A hexomino in the magnetic field B = 4

· ■ ■ ■ ■
■ ■ · · ·

These unit squares have the origin at the picture's lower left corner. Bound the lowest eigenvalue λ₁ of the continuum (−i∇ − A)², with curl A = B and hard walls.

Bounds, including that on |A|, are rounded outwards (lower ones down, upper ones up). Percentages come from the printed bounds.

The flux is 4×6/2π = 3.82 quanta. Take A = B(0.1x − 0.7y + 0.6, 0.3x − 0.1y − 0.6).

hull corner | A/B | squared
(5, 1) | (0.4, 0.8) | 0.8
(5, 2) | (−0.3, 0.7) | 0.58
(1, 2) | (−0.7, −0.5) | 0.74
(0, 1) | (−0.1, −0.7) | 0.5
(0, 0) | (0.6, −0.6) | 0.72
(2, 0) | (0.8, 0) | 0.64

So |A| ≤ 0.895B, and by the triangle inequality no √λₙ moves faster than 0.895 per unit of B. If the bound so carried for level n exceeds Ritz value n − 1, Lehmann–Goerisch restores tight lower bounds below n. Each step thus spends at least one level. At B = 0, where Lehmann–Goerisch starts the chain from Liu's bound on a higher level, 8.5851 ≤ λ₁ ≤ 8.5863. Each row carries one bound to the next field, checks it against the Ritz value below it, and encloses λ₁ there.

at the old B | new B | carried bound | Ritz | λ₁
λ₂₄ ≥ 69.78 | 0.1 | (√69.78 − 0.0895)² ≥ 68.29 | λ₂₃ ≤ 66.20 | 8.585 to 8.587
λ₂₃ ≥ 65.53 | 0.4 | (√65.53 − 0.2685)² ≥ 61.25 | λ₂₂ ≤ 60.09 | 8.590 to 8.593
λ₂₁ ≥ 59.33 | 0.6 | (√59.33 − 0.179)² ≥ 56.60 | λ₂₀ ≤ 55.55 | 8.598 to 8.600
λ₂₀ ≥ 55.09 | 0.66 | (√55.09 − 0.0537)² ≥ 54.29 | λ₁₉ ≤ 53.42 | 8.600 to 8.603
λ₁₉ ≥ 53.02 | 0.9 | (√53.02 − 0.2148)² ≥ 49.93 | λ₁₈ ≤ 49.42 | 8.614 to 8.617
λ₁₇ ≥ 49.00 | 1.04 | (√49.00 − 0.1253)² ≥ 47.26 | λ₁₆ ≤ 46.93 | 8.624 to 8.627
λ₁₅ ≥ 46.11 | 1.22 | (√46.11 − 0.1611)² ≥ 43.94 | λ₁₄ ≤ 43.58 | 8.639 to 8.642
λ₁₄ ≥ 43.37 | 1.38 | (√43.37 − 0.1432)² ≥ 41.50 | λ₁₃ ≤ 41.13 | 8.654 to 8.657
λ₁₃ ≥ 40.91 | 1.42 | (√40.91 − 0.0358)² ≥ 40.45 | λ₁₂ ≤ 40.28 | 8.658 to 8.661
λ₁₂ ≥ 40.00 | 1.54 | (√40.00 − 0.1074)² ≥ 38.65 | λ₁₁ ≤ 38.11 | 8.672 to 8.674
λ₁₁ ≥ 37.87 | 1.96 | (√37.87 − 0.3759)² ≥ 33.38 | λ₁₀ ≤ 33.03 | 8.726 to 8.728
λ₁₀ ≥ 32.85 | 2.14 | (√32.85 − 0.1611)² ≥ 31.02 | λ₉ ≤ 30.68 | 8.753 to 8.755
λ₉ ≥ 30.49 | 2.34 | (√30.49 − 0.179)² ≥ 28.54 | λ₈ ≤ 28.41 | 8.785 to 8.788
λ₈ ≥ 28.18 | 2.76 | (√28.18 − 0.3759)² ≥ 24.33 | λ₇ ≤ 24.22 | 8.864 to 8.867
λ₇ ≥ 24.11 | 3.26 | (√24.11 − 0.4475)² ≥ 19.91 | λ₆ ≤ 19.70 | 8.973 to 8.976
λ₆ ≥ 19.67 | 3.52 | (√19.67 − 0.2327)² ≥ 17.66 | λ₅ ≤ 17.56 | 9.037 to 9.041
λ₅ ≥ 17.50 | 3.9 | (√17.50 − 0.3401)² ≥ 14.77 | λ₄ ≤ 14.68 | 9.139 to 9.143
λ₄ ≥ 14.63 | 4 | (√14.63 − 0.0895)² ≥ 13.95 | λ₃ ≤ 12.46 | 9.1673 to 9.1709

After 18 steps with 1111 quintic functions (8.4 s), 9.1673 ≤ λ₁ ≤ 9.1709, a width of 0.61% of the magnetic shift, which is about 9.1709 − 8.5851 = 0.5858. Also 11.13 ≤ λ₂ ≤ 11.14 and 12.45 ≤ λ₃ ≤ 12.46. The Landau bound λ₁ ≥ B reaches 44% of λ₁, and the diamagnetic bound, which is the field-free 8.5851, reaches 94%. Uncertified, the field-free state has the position covariance C ≈ [0.2228, 0.1178; 0.1178, 0.1792], so its shift B² det C/tr C ≈ 1.04 in the best linear gauge is 1.78 times the true one.